Stability against breakup of charges (+3, −2, −2, +3) of masses (1.5, 1.5, 1.5, 1) in a plane

Four point charges move in a continuous plane, with H = Σ pᵢ²/2mᵢ + Σᵢ<ⱼ qᵢqⱼ/rᵢⱼ and ħ = 1. Particles 1 to 4 have charges +3, −2, −2, +3 and masses 1.5, 1.5, 1.5, 1. E is the bottom of the spectrum, at zero total momentum, with identical particles symmetric in space. Labels such as 12 name groups of particles. Is there a bound state, and by how much?

All bounds are rounded outwards (lower ones down, upper ones up), with T and the required −V rounded up. Percentages come from the printed numbers and, except the first trial function's, are rounded down.

By the HVZ theorem the continuum starts at the lowest breakup into two fragments. A trial energy proves binding only against lower bounds on those. A fragment with no attraction counts as 0, and a pair with attraction −g/r and ν = 1/mᵢ + 1/mⱼ has −2g²/ν. Triples are bounded below by a verified local energy (Barta) or by their pairs. Upper bounds come from Gaussians or from their own breakups. Rounded outwards:
12, 13: g = 6, ν = 4/3, energy −54
24, 34: g = 6, ν = 5/3, energy −43.2
123: [−73.772, −73.356], at least 35% below its pair 12
124, 134: [−54.089, −54.000], not shown to be below its pair 12
234: [−59.689, −59.329], at least 37% below its pair 24

The breakups, up to symmetry, are:
fragments | their charges | energy
12 + 34 | +1, +1 | −97.2
123 + 4 | −1, +3 | [−73.772, −73.356]
234 + 1 | −1, +3 | [−59.689, −59.329]
124 + 3 | +4, −2 | [−54.089, −54.000]
14 + 23 | +6, −4 | 0
The lowest is 12 + 34.

A first trial function is exp(−Σ aᵢⱼrᵢⱼ²), with a₁₂ = a₁₃ = 18, a₂₄ = a₃₄ = 3.8 and the rest zero. Its kinetic energy is Σaν ≈ (2 × 18 × 4/3 + 2 × 3.8 × 5/3) ≈ 60.7. Each ⟨1/r⟩ is √(2π/Ω), where Ω is the pair's resistance in a network of conductances aᵢⱼ: Ω₁₂ = Ω₁₃ = 0.05071, Ω₁₄ = 0.1594, Ω₂₃ = 0.09174, Ω₂₄ = Ω₃₄ = 0.1545. The potential energy is −12 × 11.13 + 9 × 6.278 + 4 × 8.276 − 12 × 6.377 ≈ −120.5. The total, about −59.8, is 38% short of −97.200.

Sums of such Gaussians, symmetrized and with every aᵢⱼ locally optimized as a random search adds terms, under a growing cap on their widths, give in ball arithmetic the upper bounds U. Margins are relative, and rounded down.
Gaussians | U | margin below −97.200 | seconds
1 | −75.5 | −22.4% | 0.04
3 | −91.3 | −6.07% | 0.2
8 | −96.0 | −1.24% | 0.4
20 | −101.595 | 4.52% | 0.8
60 | −102.110 | 5.05% | 1.9
200 | −102.154 | 5.09% | 11

U first passes −97.200 with 20 Gaussians. The system is bound, by at least 4.95. A separate splitting of H into triples gives E ≥ −120.93, so the binding energy is at most 23.8.

In the last trial state (⟨1/r⟩ is rounded so as to raise the energy, and ⟨r⟩ is uncertified):
pairs | qᵢqⱼ | ⟨1/r⟩ | ⟨r⟩ | ⟨r⟩ of the pair alone
12, 13 | −6 | 13.257 | 0.169 | 0.111
14 | +9 | 5.6956 | 0.263 | –
23 | +4 | 7.3238 | 0.225 | –
24, 34 | −6 | 10.481 | 0.200 | 0.139
Its potential energy is thus V ≤ −204.30, and its kinetic energy is found to be T ≤ 43.632/m₁ + 35.724/m₂ + 35.724/m₃ + 25.437/m₄. For other masses the same state, best dilated, gives E ≤ −V²/(4T). That proves binding if it's below each breakup whose fragments don't have opposite charges, since a 1/r tail binds any that do. For example:
change | T | E ≤ | those breakups ≥ | verdict
m₁ × 0.8 | 109.43 | −95.35 | −91.20 (12 + 34) | bound
m₁ × 1.25 | 96.340 | −108.31 | −103.20 (12 + 34) | bound
m₂ × 0.8 | 108.12 | −96.50 | −93.28 (13 + 24) | bound
m₂ × 1.25 | 97.394 | −107.13 | −103.20 (12 + 34) | bound
m₄ × 0.8 | 108.52 | −96.15 | −91.57 (12 + 34) | bound
m₄ × 1.25 | 97.070 | −107.49 | −103.10 (12 + 34) | bound
m₂ and m₃ × 0.8 | 114.07 | −91.47 | −87.28 (12 + 34) | bound
m₂ and m₃ × 1.25 | 92.631 | −112.64 | −106.96 (12 + 34) | bound
At the original masses it's enough that −V ≥ 199.30 > √(4 × 102.16 × 97.200). The repulsions add up to at most 80.56 and can only raise thresholds, so they could all be 6.2% stronger.